Ground-state bootstrap of coupled anharmonic modes

On the whole of ℝ³, with ħ = 1, H = ½(p_x² + p_y² + p_z²) + V and
  V = 0.1x⁴ + 0.25y⁴ + z² + 0.25z⁴ + 0.5xyz + 0.1yz.
Bound the ground energy E₀ on both sides.

Bounds, including derived ones, are rounded outwards (lower ones down, upper ones up). Widths and growth factors come from the printed numbers.

The ground state is invariant under (y, z) → (−y, −z). The partial derivatives of V are
  V_x = 0.4x³ + 0.5yz
  V_y = y³ + 0.5xz + 0.1z
  V_z = z³ + 0.5xy + 0.1y + 2z
Stationarity, ⟨[H, O]⟩ = 0, gives
  O = xp_x: ⟨p_x²⟩ = 0.4⟨x⁴⟩ + 0.5⟨xyz⟩
  O = yp_y: ⟨p_y²⟩ = ⟨y⁴⟩ + 0.5⟨xyz⟩ + 0.1⟨yz⟩
  O = zp_z: ⟨p_z²⟩ = ⟨z⁴⟩ + 0.5⟨xyz⟩ + 0.1⟨yz⟩ + 2⟨z²⟩
  O = p_x: 0.4⟨x³⟩ + 0.5⟨yz⟩ = 0
  O = yp_z − zp_y: −⟨y³z⟩ + ⟨yz³⟩ + 0.5⟨xy²⟩ − 0.5⟨xz²⟩ + 0.1⟨y²⟩ + 2⟨yz⟩ − 0.1⟨z²⟩ = 0
So E₀ = ⟨ε⟩, with ε = 0.3x⁴ + 0.75y⁴ + 0.75z⁴ + 1.25xyz + 0.2yz + 2z².

Every state has ⟨O†O⟩ ≥ 0, and the ground state also has ⟨O†[H, O]⟩ ≥ 0, as O cannot lower its energy. For O = ∂_x + W, with a polynomial W, these are ⟨P⟩ ≥ 0 and ⟨N⟩ ≥ 0, where
  P = xV_x + W² − W_x, N = ½V_xx − 2WV_x + 0.5|∇W|², and likewise in the other variables.

From below:
  O = ∂_x + 0.5x + 0.2yz: P₁ = 0.4x⁴ + 0.04y²z² + 0.7xyz + 0.25x² − 0.5
  O = ∂_y + 0.7y + 0.2xz: P₂ = 0.04x²z² + y⁴ + 0.78xyz + 0.49y² + 0.1yz − 0.7
  O = ∂_z + 1.4z + 0.2xy: P₃ = 0.04x²y² + z⁴ + 1.06xyz + 0.1yz + 3.96z² − 1.4
  ε − 0.5P₁ − 0.5P₂ − 0.5P₃ = 0.1x⁴ − 0.02x²y² − 0.02x²z² + 0.25y⁴ − 0.02y²z² + 0.25z⁴ − 0.02xyz − 0.125x² − 0.245y² + 0.1yz + 0.02z² + 1.3
This equals 1.15 + Σ vᵀGv, where the positive pivots of G's Gaussian elimination show that it is a sum of squares:
  v = (z², yz, y², x², 1), G = [0.25, 0, −0.08, −0.01, 0; 0, 0.14, 0, 0, 0.05; −0.08, 0, 0.25, −0.0145, −0.1225; −0.01, 0, −0.0145, 0.1, −0.0625; 0, 0.05, −0.1225, −0.0625, 0.15], pivots ≈ 0.25, 0.14, 0.22, 0.098, 0.012
  v = (xy, z), G = [0.009, −0.01; −0.01, 0.02], pivots ≈ 0.0090, 0.0089
Hence E₀ ≥ 1.15.

From above:
  O = ∂_x + 1.5x: N₄ = −1.2x⁴ − 1.5xyz + 0.6x² + 1.125
  O = ∂_y + 1.9y: N₅ = −3.8y⁴ − 1.9xyz + 1.5y² − 0.38yz + 1.805
  O = ∂_z + 1.9z: N₆ = −3.8z⁴ − 1.9xyz − 0.38yz − 6.1z² + 2.805
  −ε − 0.3N₄ − 0.3N₅ − 0.3N₆ = 0.06x⁴ + 0.39y⁴ + 0.39z⁴ + 0.34xyz − 0.18x² − 0.45y² + 0.028yz − 0.17z² − 1.7205
This equals −2.3 + Σ vᵀGv:
  v = (z², yz, y², x², 1), G = [0.39, 0, −0.01, −0.0675, −0.085; 0, 0.02, 0, 0, 0.014; −0.01, 0, 0.39, 0, −0.3325; −0.0675, 0, 0, 0.06, −0.09; −0.085, 0.014, −0.3325, −0.09, 0.5795], pivots ≈ 0.39, 0.020, 0.39, 0.048, 0.030
  v = (xz, y), G = [0.135, 0.17; 0.17, 0.215], pivots ≈ 0.14, 9.3×10⁻⁴
Hence E₀ ≤ 2.3.

Give weight 1 to x, y and z and weight 2 to each momentum. Both conditions, for all O up to a total weight, and stationarity, for products of two such O, form a semidefinite program in the moments. Its least and greatest ⟨H⟩ bound E₀, and its duals are checked exactly. The width between the bounds is relative to the zero-point energy, E₀ − min V ≈ 1.51.

constraints | free moments | lower | upper | width | seconds
⟨V⟩ with position moments only | 18 | −0.0001 | none | — | 0.03
weight 2, without ⟨O†[H, O]⟩ ≥ 0 | 16 | 1.23 | none | — | 0.04
weight 2 (13 operators) | 24 | 1.23 | 2.08 | 0.56 | 0.05
weight 3 (32 operators) | 68 | 1.5039 | 1.541 | 0.025 | 0.3
weight 4 (71 operators) | 135 | 1.506916 | 1.50750 | 3.9×10⁻⁴ | 3
weight 5 (140 operators) | 274 | 1.50693730 | 1.50693840 | 7.3×10⁻⁷ | 59

Trial states give E₀ ≤ 1.5135 (Hartree product) and E₀ ≤ 1.50693740 (24 oscillator states a variable). The bootstrap's upper bound passes the first at weight 4.

With constraints left out at weight 3, each bound's distance from the opposite end of the best interval, [1.50693730, 1.50693740], grows by the factor in brackets:

restriction | lower | upper
no O above weight 2 mixes variables | 1.5032 (×1.2) | 1.569 (×1.8)
no O above weight 2 mixes three variables | 1.5039 (×1.0) | 1.542 (×1.0)
⟨O†O⟩ only to weight 2 | 1.23 (×91) | 2.06 (×16)
no O of weight 3 acts on x | 1.410 (×32) | 1.72 (×6.3)
no O of weight 3 acts on z | 1.456 (×17) | 1.66 (×4.5)

The same constraints bound other means. The further columns are uncertified.

mean of | certified at weight 3 | a loose optimum at weight 2, without ⟨O†[H, O]⟩ ≥ 0 | Hartree product state
x | [−0.017, 0.033] | 0.0092 | 0 within 10⁻⁴
x² | [0.598, 0.647] | 0.89 | 0.62
y² | [0.440, 0.475] | 0.65 | 0.46
z² | [0.2970, 0.3026] | 0.34 | 0.30
x²y² | [0.266, 0.359] | 0.58 | 0.28
yz | [−0.016, −0.005] | −0.019 | 0 within 10⁻⁴
x²z² | [0.179, 0.212] | 0.30 | 0.18
x⁴ | [1.051, 1.123] | 0.80 | 1.03
p_x² | [0.409, 0.430] | 0.29 | 0.41

The covariance of x² and y² is in [−0.05, 0.10], which leaves its sign open. O = y − 0.07z + 0.02xy − 0.12xz + 0.01x²y has zero mean, ⟨O[H, O]⟩ ≤ 0.5169 and ⟨O²⟩ ≥ 0.4568, so E₁ − E₀ ≤ 1.132 (diagonalization gives 0.788). The variance of x is at least 0.596, so the dipole sum rule makes its polarizability at least 4 × 0.596² ≥ 1.420.